Bose–Hubbard model on the ABAB chain at filling 2

Each site of the infinite ABAB chain (sites of two types alternate) holds any number of bosons, n = b†b. An A site (1/2 of all) has 2 neighbours, and a B site has 2 neighbours.
H = −Σ_⟨ij⟩ K_ij + Σ u_i, with K_ij = b_i†b_j + h.c. and u = (3/2)n(n − 1), to which B sites add 2n.
Bound e, the lowest energy per site at mean density ⟨n⟩ = 2.

Bounds and percentage ranges are rounded outwards (lower ends down, upper ends up). Gaps and other percentages come from the printed numbers.

Anderson's bound writes H as a sum of overlapping cluster Hamiltonians h, each at least its lowest level. A chemical potential handles the density: replacing u by v = u − 3.2n shifts e by −6.4. Each h conserves N = Σ n, so small N can be diagonalized (levels at or near the minimum are rounded down, to certified floors). For the tail of large N, h is bounded by a sum of one-site floors, since ±K_ij ≤ n_i + n_j.
A bond, from A to B, has h = −K₁₂ + ½v₁ + ½v₂. On |0, 4⟩, |1, 3⟩, |2, 2⟩, |3, 1⟩, |4, 0⟩ it is [6.6, −2, 0, 0, 0; −2, 1.1, −√6, 0, 0; 0, −√6, −1.4, −√6, 0; 0, 0, −√6, −0.9, −2; 0, 0, 0, −2, 2.6]. For N = 0…5 the lowest levels are 0, −2.218, −3.7, −4.472, −4.511, −3.817. For whole n the floor is 0.75n² − 3.35n ≥ 2n − 9.4 on A and 0.75n² − 2.35n ≥ 2n − 6.3 on B, so h ≥ 2N − 15.7, which is at least −3.7 from N = 6 on. So e ≥ 6.4 − 4.511 ≥ 1.889.

For the star of bonds around an A site, let h be 0.57u − 2.33n at the centre, plus the mean of 0.33u − 0.98n − 0.9K over its 2 neighbours. For N = 0…9 the lowest levels are 0, −2.503, −3.739, −4.481, −4.954, −5.1841, −5.181, −4.952, −4.499, −3.824. For whole n the floor is 0.855n² − 4.085n ≥ 0.6n − 6.36 on the centre and 0.2475n² − 0.8575n ≥ 0.6n − 2.145 on each of 2 tips, so h ≥ 0.6N − 10.65, which is at least −4.65 from N = 10 on.
For the star of bonds around a B site, let h be 0.67u − 2.96n at the centre, plus the mean of 0.43u − 1.61n − 1.1K over its 2 neighbours. For N = 0…10 the lowest levels are 0, −2.091, −3.511, −4.637, −5.474, −6.027, −6.3004, −6.294, −6.01, −5.447, −4.607. For whole n the floor is 1.005n² − 3.725n ≥ 1.2n − 5.83 on the centre and 0.3225n² − 1.6775n ≥ 1.2n − 6.35 on each of 2 tips, so h ≥ 1.2N − 18.53, which is at least −5.33 from N = 11 on.
The stars add up to H with u replaced by u − 3.94n, so e ≥ 7.88 + 1/2 × (−5.1841) + 1/2 × (−6.3004) ≥ 2.137.

Trial states bound e from above. The best Gutzwiller product of one-site states that was found has probabilities P(0), P(1), … ≈ 0.008, 0.157, 0.461, 0.306, 0.063, 0.005, <0.001, … with |⟨b⟩| = 1.39 on A, and 0.050, 0.356, 0.432, 0.143, 0.018, 0.001, <0.001, … with |⟨b⟩| = 1.23 on B. From its unrounded amplitudes, on-site energy 5.909 and hopping −3.41 give e ≤ 2.499. Products of clusters of 2 sites, holding 1/2 of the bonds, give 2.433. Matrix-product states of bond dimension 2, 4, 8 and 12 give 2.337, 2.307, 2.303 and 2.303.

In the table, a cluster's bonds first have equal weights within a class, each with its share of its ends. Then each u, n and bond gets its own weight. The chemical potential is optimized for every entry. Sectors up to the listed N are certified one by one, on symmetric states, which hold the lowest level by Perron–Frobenius. Gaps from the reweighted bounds to 2.303 are relative to T = 3.49, the size of the hopping energy in the matrix-product state.
clusters | sites | N ≤ | states in the largest sector | e ≥ (equal) | e ≥ (reweighted) | gap | seconds
bonds | 2 | 24 | 25 | 1.889 | 1.889 | 12% | 0.1
stars | 3, 3 | 10 | 36 | 2.113 | 2.139 | 4.7% | 0.3
4 consecutive sites | 4 | 15 | 816 | 2.173 | 2.197 | 3.0% | 1
5 consecutive sites | 5, 5 | 19 | 4455 | 2.212 | 2.240 | 1.8% | 4
6 consecutive sites | 6 | 22 | 80730 | 2.228 | 2.255 | 1.4% | 80

Once averaged over the lattice's symmetries, a state has the same ⟨n⟩, ⟨u⟩ and ⟨K⟩ throughout each class, and reweighting exploits that. The optimum of the equally weighted 6 consecutive sites has these uncertified averages:
part | averages | its best share of the class's u or K
α: 1 B site of degree 1 | ⟨n⟩ = 1.73, ⟨u⟩ = 6.17 | 0.03
β: 1 A site of degree 2 | ⟨n⟩ = 2.28, ⟨u⟩ = 5.31 | 0.31
γ: 1 B site of degree 2 | ⟨n⟩ = 1.72, ⟨u⟩ = 6.25 | 0.61
δ: 1 A site of degree 2 | ⟨n⟩ = 2.27, ⟨u⟩ = 5.26 | 0.63
ε: 1 B site of degree 2 | ⟨n⟩ = 1.73, ⟨u⟩ = 6.31 | 0.36
ζ: 1 A site of degree 1 | ⟨n⟩ = 2.27, ⟨u⟩ = 5.15 | 0.06
1 bond α–β | ⟨K⟩ = 3.60 | 0.07
1 bond β–γ | ⟨K⟩ = 3.49 | 0.24
1 bond γ–δ | ⟨K⟩ = 3.48 | 0.33
1 bond δ–ε | ⟨K⟩ = 3.49 | 0.26
1 bond ε–ζ | ⟨K⟩ = 3.60 | 0.10
After reweighting, ⟨u⟩ = 6.27 on B sites, ⟨u⟩ = 5.28 on A sites and ⟨K⟩ = 3.52 on bonds. Leaving the weights of n, of u or of the bonds unoptimized gives 2.236, 2.232 or 2.233. With all weights free, also making equivalent sites agree on every P(n) up to n = 5 adds nothing visible. Thus 2.255 ≤ e ≤ 2.303, and the Gutzwiller bound is too high by 5.6% to 7.0% of T.

With the hopping scaled by s, using reweighted 4 consecutive sites:
s | e ≥ | Gutzwiller e ≤ | its largest |⟨b⟩|
1/4 | 4.617 | 4.754 | 1.10
1/2 | 3.892 | 4.102 | 1.28
3/4 | 3.068 | 3.331 | 1.35
5/4 | 1.297 | 1.631 | 1.41
3/2 | 0.377 | 0.738 | 1.42
2 | −1.500 | −1.096 | 1.43
As e is concave in s, the true hopping energy at s = 1 is at least (−1.5 − 2.303)/1 = −3.803 and at most (2.303 − 3.892)/0.5 = −3.178.